Temple's bound by hand for the lowest S level of charges −2, −1, +5 with masses 1, 2, ∞

Particles 1, 2 and 3 have charges −2, −1, +5 and masses 1, 2, ∞, and move in continuous space. With ħ = 1,
H = p₁²/2 + p₂²/4 − 10/r₁ − 5/r₂ + 2/r₁₂,
where r₁ and r₂ are measured from particle 3.
The S sector has L = 0 and even parity. Its continuum starts at E∞ = −50, the 1s energy of the pair (1, 3). Enclose its lowest level E₁ with a single exponential, relative to the binding energy B = E∞ − E₁.

Bounds are rounded outwards (lower ones down, upper ones up). Gaps and the final percentages come from the printed numbers.

The next level. Removing the positive term 2/r₁₂ lowers the first levels to −75 (1s1s), −56.25 (1s2s) and −475/9 (1s3s). On 1s1s and 1s2s, r₁₂ has the matrix D ≈ [0.21875, −0.045050; −0.045050, 0.62160], and by Cauchy–Schwarz 1/r₁₂ is at least the operator that is D⁻¹ on them and 0 elsewhere (Bazley's projection). Adding 2D⁻¹ to their energies gives [−65.719, 0.673; 0.673, −52.984], with eigenvalues −65.75 and −52.95. 1s3s and the higher states stay put, so, rounding down, E₂ ≥ −53. With no level in between, (H − E₁)(H + 53) ≥ 0, which is Temple's E₁ ≥ ⟨H⟩ − σ²/(−53 − ⟨H⟩) for a state with ⟨H⟩ < −53 and variance σ².

An uncorrelated function. Take φ = exp(−9.5r₁ − 9.5r₂), with θᵢ the angle at particle i:
Hφ/φ = −67.6875 − 0.5/r₁ − 0.25/r₂ + 2/r₁₂.
Here ⟨1/r₁⟩ = 9.5, ⟨1/r₂⟩ = 9.5 and ⟨1/r₁₂⟩ = 5.9375, so ⟨H⟩ ≈ −67.6875 − 4.7500 − 2.3750 + 11.8750 = −62.9375, which rounds up to −62.937. Also ⟨1/r₁₂²⟩ = 361/6, ⟨1/r₁²⟩ = 180.5, ⟨1/(r₁r₁₂)⟩ = 67.6875, ⟨1/r₂²⟩ = 180.5 and ⟨1/(r₂r₁₂)⟩ = 67.6875. The covariances of 1/r₁, 1/r₂ and 1/r₁₂ are
[90.25, 0, 11.28; 0, 90.25, 11.28; 11.28, 11.28, 24.91].
Weighted by the coefficients in Hφ/φ, the diagonal gives 22.6 + 5.6 + 99.6 and the cross terms −33.8, so σ² ≈ 94.0. Subtracting 94.0/9.937 gives −72.40 ≤ E₁ ≤ −62.937.

A correlated function. Take φ = exp(−10r₁ − 10r₂ + 0.9r₁₂):
Hφ/φ = −75.6075 + 0.65/r₁₂ + 9 cos θ₁ + 4.5 cos θ₂.
Here ⟨1/r₁₂⟩ ≈ 5.59634, ⟨cos θ₁⟩ = 49100/75581 and ⟨cos θ₂⟩ = 49100/75581, so ⟨H⟩ ≈ −75.607500 + 3.637621 + 5.846708 + 2.923354 = −63.199817, which rounds up to −63.1998. The covariances of 1/r₁₂, cos θ₁ and cos θ₂ are
[21.376, −0.49713, −0.49713; −0.49713, 0.18265, −0.049713; −0.49713, −0.049713, 0.18265].
Weighted by the coefficients in Hφ/φ, the diagonal gives 9.0314 + 14.7947 + 3.6987 and the cross terms −12.7514, so σ² ≈ 14.773. Subtracting 14.773/10.1998 gives −64.649 ≤ E₁ ≤ −63.1998.

For scale, a separate calculation with 91 Hylleraas terms gives −63.42745 ≤ E₁ ≤ −63.42725, whose upper end gives B ≈ 13.4. These are several choices of exp(−αr₁ − βr₂ + γr₁₂), some tuned on a coarse grid:
choice | α, β, γ | E₁ ≤ | σ² | E₁ ≥ | gap/B
hydrogenic | 10, 10, 0 | −62.500 | 110.4 | −74.2 | 0.87
tuned for ⟨H⟩ at γ = 0 | 9.5, 8.5, 0 | −63.104 | 101.24 | −73.13 | 0.75
tuned for Temple at γ = 0 | 9.5, 9.5, 0 | −62.937 | 94.0 | −72.40 | 0.71
tuned for ⟨H⟩ | 10, 9, 0.75 | −63.3309 | 22.545 | −65.514 | 0.16
tuned for Temple | 10, 10, 0.9 | −63.1998 | 14.773 | −64.649 | 0.11
exact cusps | 10, 10, 4/3 | −63.092 | 30.922 | −66.157 | 0.23

One more term, ψ = (1 + t f) exp(−10r₁ − 10r₂ + 0.9r₁₂), with t chosen for the lower bound:
f | t | E₁ ≤ | σ² | E₁ ≥ | gap/B
r₁₂² | −0.39 | −63.154 | 13.43 | −64.477 | 0.099
r₁r₂ cos θ₃ | 1.6 | −63.239 | 9.847 | −64.201 | 0.072
r₂ | 0.18 | −63.250 | 13.68 | −64.585 | 0.10
r₂² | 2.3 | −63.3448 | 11.87 | −64.493 | 0.086
The table leaves out f = r₁₂, (r₁ − r₂)², r₁r₂, r₁ and (r₁₂ − r₂), each of which removes under 3% of the lower bound's error. For f = r₁r₂ cos θ₃, in Lehmann's form, E₁ ≥ −53 + ‖(H + 53)ψ‖²/⟨ψ|H + 53|ψ⟩ ≈ −53 − (118.81 − 5.5258t + 1.5892t²)/(10.200 + 0.023074t − 0.021755t²), which at t = 1.6 is at least −64.201.

Measured from −63.42725, that function's upper bound is 1.4% of B higher and its lower bound 5.8% lower, against 86% without repulsion. Bazley's small matrix itself gives E₁ ≥ −65.8, which is 18% lower.